A one-dimensional cluster ABC with contact forces

The real line holds one particle A of mass 1, one particle B of mass 4 and one particle C of mass 4. H = Σpᵢ²/2mᵢ + Σgᵢⱼδ(xᵢ − xⱼ) over three pairs (ħ = 1), where g(AB) = −2, g(AC) = 1 and g(BC) = −1. Is ABC stable, and where is the bottom E of its spectrum?

Decimal bounds, including those on the margin of stability, are rounded outwards (lower ones down, upper ones up). Percentages come from the printed bounds.

A pair of reduced mass μ has the cusp exp(−κ|x|), with κ = −μg: κ(AB) = 2 × 4/5 = 8/5, κ(AC) = −1 × 4/5 = −4/5 and κ(BC) = 1 × 2 = 2. So AB is bound at −½ × 8/5 × 2 = −8/5 and BC is bound at −½ × 2 × 1 = −1.

Hall–Post: the internal kinetic energy is the sum of the pairs' relative ones with weights (mᵢ + mⱼ)/9, and each weight divides that pair's energy. Dropping the AC repulsion leaves E ≥ −(8/5)/(5/9) − 1/(8/9) = −801/200 = −4.0050.

Barta: E is at least the least Hψ/ψ of any positive ψ. The product ψ of the three cusps cancels every δ, and decays in each gap at the rate a = Σκ of the pairs spanning it. With vᵢ = −∂ᵢ ln ψ/mᵢ, the three orderings up to reflection have
ordering | a | v | Hψ/ψ = −Σ½mv² | probability
ABC | 4/5, 6/5 | −4/5, −1/10, 3/10 | −8/25 − 1/50 − 9/50 = −13/25 | 9/14
ACB | 4/5, 18/5 | −4/5, −7/10, 9/10 | −8/25 − 49/50 − 81/50 = −73/25 | 3/14
BAC | 18/5, 6/5 | −9/10, 12/5, 3/10 | −81/50 − 72/25 − 9/50 = −117/25 | 1/7
The least value, in BAC, proves E ≥ −117/25 = −4.6800. The probabilities go as 1/Πa, and averaging gives E ≤ −57/35 ≤ −1.6285.

The v need not be a gradient. Squaring ∂ᵢ + mᵢvᵢ proves E ≥ −max Σ½mv² whenever the separation speeds of two neighbours, before and after their exchange, add up to at least −2g: 4 for AB, −2 for AC and 2 for BC. The optimum rounds to this, with v reversed and negated in mirror images.
ordering | v | Σ½mv²
ABC | −1.77, −0.06, 0.51 | 2.09385
ACB | −0.37, −0.67, 0.76 | 2.12145
BAC | −0.52, 1.77, 0.07 | 2.11705
In ABC, for instance, AB has 1.71 + 2.29 = 4 with BAC and BC has 0.57 + 1.43 = 2 with ACB. Hence E ≥ −2.12145.

For an upper bound, let the rate in a gap depend freely on the two groups that it separates: a = 1.3 for A–BC, 3.2 for B–AC and 1.4 for C–AB.
ordering | probability | v | Σ½mv² | contacts Σga
ABC | 0.5424 | −1.3, −0.025, 0.35 | 1.091 | −2.6 − 1.4 = −4
ACB | 0.2373 | −1.3, −0.475, 0.8 | 2.576 | 1.3 − 3.2 = −1.9
BAC | 0.2203 | −0.8, 1.8, 0.35 | 3.145 | −6.4 + 1.4 = −5
The unrounded entries give E ≤ −1.8258, and sums of 3, 8 and 24 such functions give −1.8610, −1.8967 and −1.9017 (0.52 s).

Against E ≤ −1.9017, relative gaps are 111% for Hall–Post, 146% for Barta and 11% for the unrounded v, whose bound is −2.1091 (50 ms). Dropping the AC repulsion lowers that to −2.665. Uncertified, the optimum's multipliers (and the trial state) give probability 0.394 (0.497) to ABC, 0.265 (0.255) to ACB and 0.341 (0.248) to BAC, while ⟨δ⟩ is 1.40 (1.39) for AB, 0.19 (0.51) for AC and 1.61 (1.54) for BC.

Thresholds are −8/5 for C + AB, −1 for A + BC and 0 for B + AC. So ABC is stable, by at least 0.3017 and at most 0.5091, against C + AB.